Gap between bands 1 and 2 of a Dirac cone in a square superlattice with plane group p4

In the infinite plane, H = σ·p + U + mσz with p = −i∇ and

U = −0.8 C₁
m = 0.5 − 0.6 C₂
C₁ = cos 2x + cos 2y
C₂ = cos(2x + y) + cos(x − 2y)

The coordinates are the phases of the reciprocal basis vectors b₁ and b₂, the second anticlockwise of the first, and energies are in units of ħ|b₁| times the cone's velocity. Reciprocal vectors G = (h, j) have integer entries, and |G|² = h² + j². Number the bands in order as …, −1, 1, …, continuing from the bare cones. Bound Δ = min E₂(k) − max E₁(k).

Bounds, including those on ‖W‖ and |k| below, are rounded outwards (lower ones down, upper ones up). Percentages and bounds on Δ come from the printed numbers.

Subdivision and term-by-term estimates bound the two entries of W = U + mσz: −2.3 ≤ 0.5 − 0.8 C₁ − 0.6 C₂ ≤ 2.59 and −3.3 ≤ −0.5 − 0.8 C₁ + 0.6 C₂ ≤ 1.59. So ‖W‖ ≤ 3.3.

H has no lowest level, so a truncated matrix A gives no bound by itself. In the window |E| < 0.71, and for |k| ≤ 0.708, an omitted wave keeps a margin d = |G| − 0.708 − 3.3 − 0.71. If every d is positive, the omitted block of H − E has an inverse between ±1/d, even while W is being switched on. So by the Schur complement, with N states kept, bands 1 and 2 lie between levels N/2 + 1 and N/2 + 2 of A − R and the same levels of A + R, where R = Σ W|p⟩⟨p|W/d over the omitted states. A bound counts only if it falls inside the window. Where a coarse search puts the edges:

states | least d | E₁ at M, in A | certified | E₂ at (1/2, 0), in A | certified
18 | (√4 − 0.708) − 4.01 ≈ −2.72 | 0.6470 | no bound | 0.7071 | no bound
42 | (√8 − 0.708) − 4.01 ≈ −1.89 | 0.5030 | no bound | 0.5872 | no bound
90 | (√16 − 0.708) − 4.01 ≈ −0.72 | 0.4265 | no bound | 0.5521 | no bound
162 | (√26 − 0.708) − 4.01 ≈ 0.38 | 0.4195 | [0.404, 0.430] | 0.5465 | [0.537, 0.553]
274 | (√45 − 0.708) − 4.01 ≈ 1.99 | 0.41877 | [0.41872, 0.41882] | 0.54615 | [0.54609, 0.54621]

In A, E₁ is too high with 18, 42, 90 or 162 states, and E₂ is too high with 18, 42, 90 or 162 states. The lattice's symmetries, with the spin turned to match, leave 1/4 of the zone, a triangle with corners Γ = (0, 0), M = (1/2, 1/2) and M′ = (1/2, −1/2).

k | bare cones | E₁ | E₂
Γ | 0, 1.00 | [0.271, 0.272] | [0.608, 0.609]
(1/2, 0) | 0.50, 0.50 | [0.379, 0.380] | [0.546, 0.547]
M | 0.71, 0.71 | [0.418, 0.419] | [0.579, 0.580]

A is affine in k. On a triangle, the top Ritz value of A + R in the centre's states up to band 1 is convex, and so greatest at a corner. Six triangles give E₁ ≤ 0.448:

corners | top Ritz value there
Γ, (1/4, 1/4), (1/2, 0) | 0.287, 0.361, 0.429
Γ, (1/2, 0), (1/4, −1/4) | 0.287, 0.430, 0.361
(1/4, −1/4), (1/2, −1/4), M′ | 0.385, 0.408, 0.448
(1/4, −1/4), (1/2, 0), (1/2, −1/4) | 0.375, 0.396, 0.411
(1/4, 1/4), (1/2, 1/4), (1/2, 0) | 0.374, 0.410, 0.397
(1/4, 1/4), M, (1/2, 1/4) | 0.384, 0.448, 0.407

For E₂, add to A − R a large multiple of the projector on the centre's states up to band 1. By its rank, the least eigenvalue is still at most the level that bounds E₂. That is concave, and so least at a corner. Six triangles give E₂ ≥ 0.501:

corners | least eigenvalue there
Γ, (1/4, 0), (1/4, −1/4) | 0.596, 0.582, 0.567
Γ, (1/4, 1/4), (1/4, 0) | 0.596, 0.568, 0.582
(1/4, −1/4), (1/2, 0), M′ | 0.560, 0.503, 0.534
(1/4, 0), (1/4, 1/4), (1/2, 0) | 0.579, 0.571, 0.509
(1/4, 0), (1/2, 0), (1/4, −1/4) | 0.579, 0.511, 0.569
(1/4, 1/4), M, (1/2, 0) | 0.563, 0.533, 0.501

Conversely, E₁ ≥ 0.41872 at M′ and E₂ ≤ 0.54621 at X = (1/2, 0), so Δ ≤ 0.12749. The slack is the distance to that, as a share of its size. Now bisect the worst cell repeatedly, each half keeping its parent's bound if that is better.

triangles | max E₁ ≤ | min E₂ ≥ | Δ ≥ | slack | time
6 + 6 | 0.448 | 0.501 | 0.053 | 58% | 1.9 s
24 + 24 | 0.4190 | 0.5428 | 0.1238 | 2.9% | 8.0 s
24 + 100 | 0.41893 | 0.54609 | 0.12716 | 0.26% | 21 s

So 0.12716 ≤ Δ ≤ 0.12749. Discarding the cells whose bounds rule them out puts the maximum within 0.032 of M′ and the minimum within 0.063 of X = (1/2, 0), up to symmetry, so the gap is indirect.